The size of the ground state of a string-breaking potential for charmonium, from energies alone

In the continuum in three dimensions, H = −0.625∇² + V(r), in GeV and GeV⁻¹, for two quarks of mass 1.6, with V(r) = −0.5/r + 4(1 − e^(−0.05r)). Without its wavefunction, bound the ground state's kinetic energy ⟨T⟩, ⟨r²⟩, ⟨1/r⟩, the density at the origin, and the polarizability α, defined by the second-order shift −½αF² under a potential Fz. Each gap is relative to the middle of its interval.

Bounds are rounded outwards (lower ones down, upper ones up), and the least transition energy Δ is rounded down. Gaps and other percentages come from the printed numbers.

Validated node counts give 0.3350267 < E < 0.3350268 for the ground state, and put the lowest p level above 0.748421. So every dipole transition costs at least Δ = 0.413394. The Thomas–Reiche–Kuhn sum Σ(Eₙ − E)|⟨n|z|0⟩|² = 0.625 then gives ⟨r²⟩ ≤ 1.875/Δ ≤ 4.5357 and ⟨T⟩ ≥ 3Δ/4 ≥ 0.31004 (Bertlmann–Martin).

For any f, the ground-state energy E(δ) of H + δf is concave in δ, with slope ⟨f⟩ at 0. So ⟨f⟩ lies between (E(δ) − E)/δ and (E − E(−δ))/δ, which need only lower bounds on E(±δ) and the upper bound on E. A numerical wavefunction was used to choose the size of δ, but any δ gives valid bounds.

For f = T, which changes the mass:
δ | E(δ) above | lower | E(−δ) above | upper | gap
0.1 | 0.36834 | 0.333 | 0.29794 | 0.371 | 11%
0.02 | 0.3419640 | 0.3468 | 0.3279396 | 0.3544 | 2.2%
0.004 | 0.3364260 | 0.3498 | 0.3336215 | 0.3514 | 0.46%

For f = r², H − δf is unbounded below, which gives no upper bound:
δ | E(δ) above | lower
0.01 | 0.37571 | 4.06
0.002 | 0.3435809 | 4.277
0.0004 | 0.3367571 | 4.325

For f = 1/r:
δ | E(δ) above | lower | E(−δ) above | upper | gap
0.05 | 0.371286 | 0.725 | 0.297628 | 0.748 | 3.1%
0.01 | 0.3423685 | 0.7341 | 0.3276394 | 0.7388 | 0.64%
0.002 | 0.3364987 | 0.7359 | 0.3335529 | 0.7370 | 0.15%

For f = V′ = 0.5/r² + 0.2e^(−0.05r):
δ | E(δ) above | lower | E(−δ) above | upper | gap
0.05 | 0.366810 | 0.635 | 0.299988 | 0.701 | 9.9%
0.01 | 0.341614 | 0.658 | 0.328310 | 0.672 | 2.1%
0.002 | 0.3363543 | 0.6637 | 0.3336940 | 0.6664 | 0.41%

From ⟨T⟩ ≤ 0.3514, Heisenberg's inequality gives ⟨r²⟩ ≥ 1.40625/⟨T⟩ ≥ 4.0018, and its Coulomb version gives ⟨1/r⟩ ≤ √(⟨T⟩/0.625) ≤ 0.74983. The first is exact for a Gaussian and the second for an exponential. At the uncertified true values, ⟨T⟩ ≈ 0.35055, ⟨r²⟩ ≈ 4.3386 and ⟨1/r⟩ ≈ 0.73645, these two inequalities miss by 7.5% and 1.7%, while the sum rule misses ⟨r²⟩ by 4.5% and ⟨T⟩ by 12%.

Altogether 4.325 ≤ ⟨r²⟩ ≤ 4.5357. Since α = 2Σ|⟨n|z|0⟩|²/(Eₙ − E), Cauchy–Schwarz with the sum rule gives α ≥ ⟨r²⟩²/2.8125 ≥ 6.65 (Kirkwood), and replacing each denominator by Δ gives α ≤ 2⟨r²⟩/(3Δ) ≤ 7.32. By Schwinger's identity, |ψ(0)|² = ⟨V′⟩/(2.5π) is between 0.08450 and 0.08485.

The same steps for other parameters, each with its own small δ:
- V = −0.5/r + 2(1 − e^(−0.1r)) has Δ = 0.38414 and 0.2881 ≤ ⟨T⟩ ≤ 0.3324, so 4.230 ≤ ⟨r²⟩ ≤ 4.882, which miss the uncertified 4.6302 by 8.6% and 5.4%. Concavity gives ⟨r²⟩ ≥ 4.613, so 7.56 ≤ α ≤ 8.48.
- V = −0.5/r + (1 − e^(−0.2r)) has Δ = 0.32715 and 0.2453 ≤ ⟨T⟩ ≤ 0.2961, so 4.749 ≤ ⟨r²⟩ ≤ 5.732, which miss the uncertified 5.3135 by 11% and 7.9%. Concavity gives ⟨r²⟩ ≥ 5.299, so 9.98 ≤ α ≤ 11.7.